The fourth D level of three bosons on a centre of charge 6, by projecting the repulsion

Three identical spinless bosons of unit mass and charge −1 move around a fixed charge Z = 6. In the continuum and in atomic units, H = Σᵢ(pᵢ²/2 − 6/rᵢ) + Σᵢ<ⱼ 1/rᵢⱼ. The sector D has L = 2 and even parity, with multiplets at E₁ ≤ E₂ ≤ …. Enclose E₄.

Bounds and ranges are rounded outwards (lower ends down, upper ends up), with levels without repulsion and the blocks' levels rounded down. The shares kept and each step's gap come from the printed numbers.

Without repulsion the orbitals lie at −18/n², and D begins with 1s²3d at −38; 1s²4d at −37.125; 1s²5d at −36.72; 1s²6d at −36.5; 1s²7d at −36.368. So E₄ ≥ −36.5. As Z → ∞ the fourth level becomes 1s²6d. The hydrogenic Slater integrals of 1s²6d, in units of Z, are F⁰ = 5/8 for 1s²; F⁰ = 0.02776, G² = 2.212×10⁻⁴ for 1s6d.

For a projector P on pair functions, Cauchy–Schwarz gives 1/r₁₂ ≥ P(P r₁₂ P)⁻¹P (Bazley). With a single function this replaces ⟨1/r₁₂⟩ by 1/⟨r₁₂⟩. At Z = 6 the three pairs of 1s²6d D are:
pair | number | ⟨1/r₁₂⟩ | ⟨r₁₂⟩ | share kept
1s² S | 1 | F⁰ = 3.750 | 0.3646 | 73%
1s6d D | 2 | F⁰ + G²/5 = 0.1668 | 8.505 | 70%
Summed over pairs, that keeps 2.98 of a repulsion of 4.08.

Let P cover all pairs from 1s, 3d–6d, so that a boson outside this set feels no repulsion. Lower all omitted orbitals of each l to the first of them, written for instance ≥7d (Fox). This comparison Hamiltonian splits into blocks. The inner block, with all three in the set, has 74 states, starting at −34.161, −33.765, −33.581 and −33.341. The others have infinitely degenerate levels. Here are the lowest few, one for each symmetry of the core, which is named by its largest component:
1s² S + ≥7d: −33.258 − 18/49 ≥ −33.626
1s + ≥2p, ≥2p: −18.000 − 18/4 − 18/4 ≥ −27.000
The first undercuts −33.341, so E₄ ≥ −33.626.

Next we add hydrogenic shells or compact orbitals r^(l+j) exp(−12r), j = 0, 1, …, whose one-boson levels are also replaced by lower bounds. Compact (1,1) means one s and one p in all. At each step E₄ lies above the lesser of the two block columns, and below full CI in the same orbitals, all verified in interval arithmetic. Gaps are relative to 3.873, the best CI energy's rise above −36.5, and times leave out the integrals and the other moves.
step | added | states | inner block's fourth level | lowest other block | CI | gap | seconds | other moves tried, and their gaps
1 | 1s, 3d–6d | 74 | −33.341 | S + ≥7d at −33.626 | −31.998 | 42% | 0.04 | –
2 | compact (1,1) | 102 | −32.791 | S + ≥7d at −33.076 | −32.063 | 26% | 0.02 | 7d–8d: 26%
3 | 7d–8d | 270 | −32.932 | S + ≥9d at −32.931 | −32.535 | 10% | 0.07 | compact (2,2,1): 20%
4 | compact (2,2,1) | 492 | −32.759 | S + ≥9d at −32.757 | −32.600 | 4.1% | 0.07 | 9d: 10%
5 | compact (3,3,2,1) | 936 | −32.709 | S + ≥9d at −32.708 | −32.620 | 2.3% | 0.1 | 9d: 4.1%; 4f: 4.1%
6 | compact (5,4,3,2) | 1779 | −32.689 | S + ≥9d at −32.688 | −32.625 | 1.7% | 0.1 | 9d: 2.3%; 4f: 2.3%
7 | compact (7,6,5,4,3) | 5979 | −32.670 | S + ≥9d at −32.670 | −32.627 | 1.1% | 0.4 | 9d: 1.7%; 4f: 1.7%
8 | 9d | 6777 | −32.670 | S + ≥10d at −32.627 | −32.627 | 1.1% | 0.5 | 4f: 1.1%
Step 3 moves the limiting block's ≥7d to ≥9d, worth 18(1/49 − 1/81) = 0.145, and the bound, now set by the inner block, gains 0.144. Thus −32.670 ≤ E₄ ≤ −32.627, from step 8.

These diagnostics are uncertified, and use unrounded values. The last CI state's repulsion of 3.66 comes mainly from the pair symmetries below. The fourth column is the share that the projection misses in each step's own CI state. The last is how far the fourth inner level, whichever state that then is, falls if this symmetry's repulsion is dropped.
symmetry | pairs | repulsion | missed at steps 1–8 | fall
S | 1.00 | 3.44 | 27%, 6.5%, 6.5%, 3.0%, 2.1%, 1.7%, 1.2%, 1.2% | 3.55
D | 2.00 | 0.218 | 28%, 28%, 1.3%, 1.1%, 0.87%, 0.65%, 0.35%, 0.32% | 0.276
In all 0.041 is missed, 98% of it in S pairs, against a last gap of 0.043. Traces aside, the CI state (in brackets, the inner block's) has 1.999 (1.999) s and 1.000 (1.000) d bosons, and in unscreened orbitals it includes 81% (78%) 1s²7d, 6.1% (7.5%) 1s²5d, 5.9% (5.2%) 1s²8d and 4.2% (4.6%) 1s²4d.

The D continuum starts at the lowest S level of two bosons, which a separate calculation puts in [−32.407, −32.406]. So E₄ is bound by 0.220 to 0.264. Step 8's other eigenvalues put E₁ in [−33.343, −33.292], E₂ in [−32.950, −32.903] and E₃ in [−32.769, −32.724]. With the inner block's next level in place of its fourth, the best step gives only E₅ ≥ −32.627, which proves no gap above E₄.

Beyond first order, Δ = E₄ + (73/72)Z² − 0.68061Z lies in [−0.254, −0.210]. Projection and CI at other charges give:
Z = 4 (1s, 3d–11d, 4f + 25 compact): E₄ in [−13.735, −13.710], Δ in [−0.236, −0.210]
Z = 10 (1s, 3d–8d + 25 compact): E₄ in [−94.884, −94.784], Δ in [−0.302, −0.201]